Is the CCSD density matrix that of any state? Cyclic CH₄SSi with C–S at 2.4 Å, (8e, 8o)

The model geometry is Cs, with these bond lengths in Å: C–S 1.87; Si–C 1.85; Si–S 2.10; C–H1, C–H2 1.09; Si–H3, Si–H4 1.48. Angles: H1–C–Si 120°, H3–Si–C 119°. Dihedrals: S–C–Si–H3 107°, H1–C–Si–S 105°. From there C–S is set to 2.4 Å, with the other exactly given coordinates fixed. H is the Coulomb Hamiltonian of 8 electrons in the 8 natural orbitals of a ¹A′ CASSCF/cc-pVDZ solution, with 16 inner orbitals (12 a′, 4 a″) kept full. This finite model is defined by its integrals in double precision, and its lower bounds say nothing about the continuum.

Orbitals (Cs labels; main atomic weights):
1 (a′): σ(Si–C, Si–H); H3/H4 1s 40%, Si 3s 37%
2 (a″): σ(Si–H); H3/H4 1s 60%, Si 3p 37%
3 (a′): σ(Si–C); C 2p 39%, Si 3p 34%
4 (a′): σ(C–S); S 3p 54%, C 2p 41%
5 (a′): σ*(C–S); C 2p 50%, S 3p 43%
6 (a′): σ*(Si–C, Si–H); Si 3s 39%, H3/H4 1s 27%, C 2p 13%
7 (a′): σ*(Si–C); Si 3p 51%, H3/H4 1s 19%, non-valence 11%
8 (a″): σ*(Si–H); Si 3p 49%, H3/H4 1s 38%, non-valence 10%

The determinant Φ with occupations |22220000⟩ lies at −726.6015 hartree. E is H's lowest singlet eigenvalue, in millihartree (mEh) from there, and −E will be called the correlation energy. Which positivity conditions do the CCSD moments break, and does that take the CCSD energy below E?

Energy bounds are rounded outwards (lower ones down, upper ones up), and the Hartree–Fock, MP2, CCSD and CCSD(T) energies towards E. The bounds' gaps, and the percentages that follow, come from the printed numbers.

⟨H⟩ is linear in the one- and two-electron density matrices (the moments), so its minimum under conditions that every state obeys is a lower bound, here certified in interval arithmetic. The minimizing moments are called the optimum. With annihilators a, occupations n = a†a and their total N, ⟨B†B⟩ ≥ 0 for any linear combination B of monomials aa (D), a†a† (Q) or a†a (G). For aaa (T1) or a†aa (T2), the three-electron terms cancel in ⟨B†B + BB†⟩ ≥ 0. The moments are spin-invariant, and obey the sum rules ⟨X(N − 8)⟩ = ⟨XS_z⟩ = 0 for X = 1 or a†a.

Full CI (924 ¹A′ functions) gives a state Ψ with the leading weights |22220000⟩ 0.900, |22202000⟩ 0.066, |11220101⟩ 0.0044, |22111100⟩ 0.0030, |22020200⟩ 0.0025, |12120110⟩ 0.0023. Ψ proves E ≤ −87.627 and is numerically exact, so a lower bound's gap to that is its own slack. MP2, CCSD (iterated from the CISD amplitudes) and CCSD(T) are floating-point values for the same H, on the restricted Hartree–Fock solution that Φ relaxes to. Its HOMO–LUMO gap is 0.44 hartree. In mEh from Φ, it lies at −0.719, MP2 at −57.901, CCSD at −86.876 and CCSD(T) at −87.377.

The CCSD moments are symmetrized matrix elements between its left (Λ) and right states. They obey the sum rules and give its energy, but since the two states differ, squares need not be positive. Like the optima, they are uncertified. In this selection, n with no arrow counts both spins, and S is an orbital's spin.
rounded mean of | Ψ | CCSD | DQG+T1+T2 | DQG
n₁ | 1.985 | 1.985 | 1.985 | 1.981
n₂ | 1.978 | 1.978 | 1.978 | 1.976
n₃ | 1.976 | 1.977 | 1.975 | 1.972
n₄ | 1.857 | 1.860 | 1.857 | 1.852
n₅ | 0.143 | 0.139 | 0.143 | 0.149
n₆ | 0.031 | 0.030 | 0.031 | 0.032
n₇ | 0.017 | 0.017 | 0.017 | 0.020
n₈ | 0.014 | 0.014 | 0.014 | 0.017
a†₅↑a†₅↓a₄↓a₄↑ | −0.251 | −0.249 | −0.251 | −0.255
a†₆↑a†₆↓a₃↓a₃↑ | −0.052 | −0.052 | −0.053 | −0.053
a†₆↑a†₆↓a₂↓a₂↑ | −0.047 | −0.046 | −0.047 | −0.049
S₆·S₇ | −0.005 | −0.005 | −0.005 | −0.006
S₁·S₂ | −0.005 | −0.005 | −0.004 | −0.003

An eigenvalue is the least value of a condition's mean square over B with coefficients of norm 1. For the CCSD moments:
condition | eigenvalue | its operator B
D | −0.00012 | 0.68 a₅↓a₅↑ − 0.31 a₇↓a₆↑ + 0.31 a₇↑a₆↓ − 0.29 a₆↓a₆↑ − 0.27 a₆↓a₅↑ + …
Q | −0.00013 | 0.54 a†₃↑a†₄↓ − 0.54 a†₃↓a†₄↑ − 0.45 a†₃↑a†₃↓ − 0.29 a†₄↑a†₄↓ + 0.16 a†₁↑a†₃↓ + …
G | −0.00018 | 0.48 a†₃↑a₆↑ + 0.48 a†₃↓a₆↓ + 0.35 a†₃↑a₇↑ + 0.35 a†₃↓a₇↓ + 0.32 a†₄↑a₅↑ + …
T1 | above −10⁻⁵ | –
T2 | −0.00043 | 0.52 n₅↓a₄↑ + 0.48 n₅↑a₄↑ − 0.34 a†₄↓a₅↓a₅↑ − 0.33 n₄↓a₄↑ + 0.14 n₆↑a₄↑ + …

CCSD violates D, for example on orbitals 3 [σ(Si–C)], 4 [σ(C–S)], 5 [σ*(C–S)] and 6 [σ*(Si–C, Si–H)]. Take B₁ = a₄↑a₃↑ and B₂ = a₆↑a₅↑.
rounded mean of | Ψ | CCSD
B₁†B₁ = n₃↑n₄↑ | 0.917823 | 0.919066
B₂†B₂ = n₅↑n₆↑ | 0.001518 | 0.000355
B₁†B₂ = a†₃↑a†₄↑a₆↑a₅↑ | −0.019280 | −0.018196
In the last column the cross term's size exceeds the Cauchy–Schwarz limit √(0.919066×0.000355) = 0.018063. For B = B₁ + 47B₂, ⟨B†B⟩ = 0.919066 + 2209×0.000355 − 94×0.018196 = −0.007163, against 2.458765 in Ψ.

CCSD violates Q, for example on orbitals 3 [σ(Si–C)], 4 [σ(C–S)], 5 [σ*(C–S)], 6 [σ*(Si–C, Si–H)] and 7 [σ*(Si–C)]. Take B₁ = a†₅↑a†₇↑, B₂ = a†₅↑a†₆↑ and B₃ = a†₃↑a†₄↑.
rounded mean of | Ψ | CCSD
B₁†B₁ = (1−n₅↑)(1−n₇↑) = 1 − n₅↑ − n₇↑ + n₅↑n₇↑ | 0.920964 | 0.922262
B₂†B₂ = (1−n₅↑)(1−n₆↑) = 1 − n₅↑ − n₆↑ + n₅↑n₆↑ | 0.914725 | 0.915786
B₃†B₃ = (1−n₃↑)(1−n₄↑) = 1 − n₃↑ − n₄↑ + n₃↑n₄↑ | 0.001590 | 0.000572
B₁†B₂ = −(1 − n₅↑)a†₆↑a₇↑ | 0.000349 | 0.000403
B₁†B₃ = a₇↑a₅↑a†₃↑a†₄↑ = a†₃↑a†₄↑a₇↑a₅↑ | −0.014841 | −0.014202
B₂†B₃ = a₆↑a₅↑a†₃↑a†₄↑ = a†₃↑a†₄↑a₆↑a₅↑ | −0.019280 | −0.018196
For B = 2B₁ + 3B₂ + 142B₃, the last column gives ⟨B†B⟩ = 4×0.922262 + 9×0.915786 + 20164×0.000572 + 12×0.000403 − 568×0.014202 − 852×0.018196 = −0.099962, against 19.125081 in Ψ.

The lower bounds L are:
conditions | L | gap over −E | seconds
DQ | −214.394 | 145% | 0.1
DQG | −94.261 | 7.6% | 0.2
DQG+T1 | −89.191 | 1.8% | 0.5
DQG+T1+T2 | −87.741 | 0.13% | 4.0
Each comes with an identity ⟨H⟩ − L = a sum of squares, which holds for any moments that obey the sum rules. Split by condition, the certificates found give, in mEh:
certificate | moments | D | Q | G | T1 | T2 | rounding | ⟨H⟩ − L
DQ | Ψ | 63.132 | 63.634 | – | – | – | 0.001 | 126.767
DQ | CCSD | 64.605 | 62.912 | – | – | – | 0.001 | 127.518
DQG | Ψ | 0.803 | 0.699 | 5.131 | – | – | 0.001 | 6.634
DQG | CCSD | 0.835 | 0.724 | 5.826 | – | – | 0.000 | 7.385
DQG+T1 | Ψ | 0.096 | 0.060 | 0.529 | 0.877 | – | 0.002 | 1.564
DQG+T1 | CCSD | 0.083 | 0.056 | 1.183 | 0.993 | – | 0.000 | 2.315
DQG+T1+T2 | Ψ | 0.001 | 0.002 | 0.043 | 0.002 | 0.065 | 0.001 | 0.114
DQG+T1+T2 | CCSD | 0.004 | 0.008 | 0.190 | 0.009 | 0.655 | −0.001 | 0.865

CCSD is at least 0.751 mEh above E (about 0.86% of −E), although no state has its moments. CCSD(T) is at least 0.250 mEh above E (about 0.29% of −E). MP2 is at least 29.726 mEh above E (about 34% of −E).